The best order of 7 unequal ions in a linear harmonic trap

7 classical particles move on the x axis: 3 of kind A (charge q = 1, trap energy 0.5x²), 2 of kind B (charge q = 2, trap energy x²) and 2 of kind C (charge q = 3, trap energy 0.5x²). A pair at distance r adds qq′/r. Find the order in the ground state, and enclose its energy E₀.

Bounds, including the cost of other orders, are rounded outwards (lower ones down, upper ones up), and the closest rival's energy down and its slack up. Percentages come from the printed bounds.

Clusters first. Write each trap energy as kx²/2. The k total 9, so Lagrange's identity bounds the trap energy below by Σ_pairs kk′r²/18, and each pair can be minimized alone.
pair | number | energy | best r | minimum
AA | 3 | (1/18)r² + 1/r | 2.08 | 0.7211
AB | 6 | (1/9)r² + 2/r | 2.08 | 1.4422
AC | 6 | (1/18)r² + 3/r | 3 | 1.5000
BB | 1 | (2/9)r² + 4/r | 2.08 | 2.8845
BC | 4 | (1/9)r² + 6/r | 3 | 3.0000
CC | 1 | (1/18)r² + 9/r | 4.327 | 3.1201
So E₀ ≥ 37.82. The sum of a triple's three such pair energies has the minimum (certified as below) AAA 2.414 (×1), ABA 3.931 (×6), AAC 3.975 (×6), ABB 6.338 (×3), ABC 6.281 (×12), CAC 6.283 (×3), BBC 9.464 (×2), CBC 9.348 (×2). Each pair lies in 5 triples, and dividing the total by 5 gives E₀ ≥ 40.14. The 35 clusters of 4, divided by 10, give 42.00. The 21 clusters of 5, divided by 10, give 43.49.

In a fixed order each pair energy is convex in x′ − x, so it lies above its tangent at trial positions, a constant force qq′/r². The particles then decouple. With G the net force on one from the others, minimizing kx²/2 − Gx gives E ≥ E_trial − Σ (kx − G)²/(2k) for that whole order. Take CAABBAC at −3.3, −1.81, −1.08, −0.23, 0.81, 1.76, 3.27. For each later particle, a row gives the distance, the pair energy and the force on that particle.
C₁ | 1.49, 2.01342, 1.351 | 2.22, 1.35135, 0.609 | 3.07, 1.9544, 0.637 | 4.11, 1.45985, 0.355 | 5.06, 0.59289, 0.117 | 6.57, 1.36986, 0.209
A₂ | 0.73, 1.36986, 1.877 | 1.58, 1.26582, 0.801 | 2.62, 0.76336, 0.291 | 3.57, 0.28011, 0.078 | 5.08, 0.59055, 0.116
A₃ | 0.85, 2.35294, 2.768 | 1.89, 1.0582, 0.56 | 2.84, 0.35211, 0.124 | 4.35, 0.68966, 0.159
B₄ | 1.04, 3.84615, 3.698 | 1.99, 1.00503, 0.505 | 3.5, 1.71429, 0.49
B₅ | 0.95, 2.10526, 2.216 | 2.46, 2.43902, 0.991
A₆ | 1.51, 1.98675, 1.316
particle | G | kx | slack
C₁ | −3.278 | −3.3 | 0.00024
A₂ | −1.812 | −1.81 | 2.0×10⁻⁶
A₃ | −1.125 | −1.08 | 0.0010
B₄ | −0.487 | −0.46 | 0.00018
B₅ | 1.697 | 1.62 | 0.0015
A₆ | 1.724 | 1.76 | 0.00065
C₇ | 3.281 | 3.27 | 6.1×10⁻⁵
The rows' pair energies sum to 8.74177 + 4.2697 + 4.45291 + 6.56547 + 4.54428 + 1.98675, and the trap adds 15.27050. The minimum for CAABBAC is therefore in [45.8277, 45.8314].

trial for CAABBAC | lower | upper | gap/E₀
equal spacing 1.1 from −3.4, matched to the equilibrium | 37.2 | 47.3 | 22%
equilibrium rounded to 0.1 | 45.44 | 45.86 | 0.92%
equilibrium rounded to 0.01 | 45.8277 | 45.8314 | 0.0081%
equilibrium rounded to 0.001 | 45.831009 | 45.831045 | 7.9×10⁻⁵%
Measured from the final upper bound, the cluster bounds leave 17%, 12%, 8.4% and 5.1%.

The closest rival, CABABAC, taken at −3.28, −1.77, −0.83, 0, 0.83, 1.77, 3.28, has the unbalanced forces 0.004, 0.01, −0.083, 0, 0.083, −0.01, −0.004, so it can't go below its energy less its slack, 45.8847 − 0.0036 = 45.8811. Certifying all 108 orders (up to reflection) at their equilibria, in interval arithmetic, took 0.2 s. The table has the lowest 14 and the highest two.
rank | order | spacings | E, at least
1 | CAABBAC | 1.48, 0.73, 0.85, 1.05, 0.94, 1.51 | 45.831042
2 | CABABAC | 1.51, 0.94, 0.83, 0.83, 0.94, 1.51 | 45.8843
3 | CAABABC | 1.48, 0.72, 0.85, 0.83, 0.87, 1.80 | 46.026
4 | CAAABBC | 1.47, 0.71, 0.65, 0.82, 1.09, 1.81 | 46.070
5 | CABAABC | 1.51, 0.93, 0.82, 0.64, 0.86, 1.79 | 46.110
6 | CBAAABC | 1.79, 0.85, 0.63, 0.63, 0.85, 1.79 | 46.346
7 | ACABBAC | 1.07, 1.16, 0.87, 1.04, 0.94, 1.51 | 48.67
8 | ACBBAAC | 1.07, 1.41, 1.05, 0.85, 0.72, 1.48 | 48.72
9 | ACBABAC | 1.07, 1.40, 0.84, 0.83, 0.93, 1.51 | 48.77
10 | ACABABC | 1.07, 1.15, 0.86, 0.83, 0.87, 1.80 | 48.87
11 | ACAABBC | 1.06, 1.13, 0.66, 0.82, 1.08, 1.81 | 48.90
12 | ACBAABC | 1.07, 1.39, 0.82, 0.64, 0.85, 1.79 | 49.00
13 | AABBACC | 0.81, 0.90, 1.03, 0.86, 1.15, 1.83 | 49.39
14 | AAABBCC | 0.80, 0.69, 0.83, 1.04, 1.41, 1.84 | 49.46
107 | ABCCAAB | 0.99, 1.11, 1.32, 0.89, 0.62, 0.87 | 58.40
108 | BAACCAB | 0.87, 0.62, 0.89, 1.31, 0.90, 0.87 | 58.71
The first equilibrium's energy is at most 45.831043. So 45.831042 ≤ E₀ ≤ 45.831043, and the ground state is CAABBAC. Any inequivalent order costs at least 0.053 more, about 0.12% of E₀.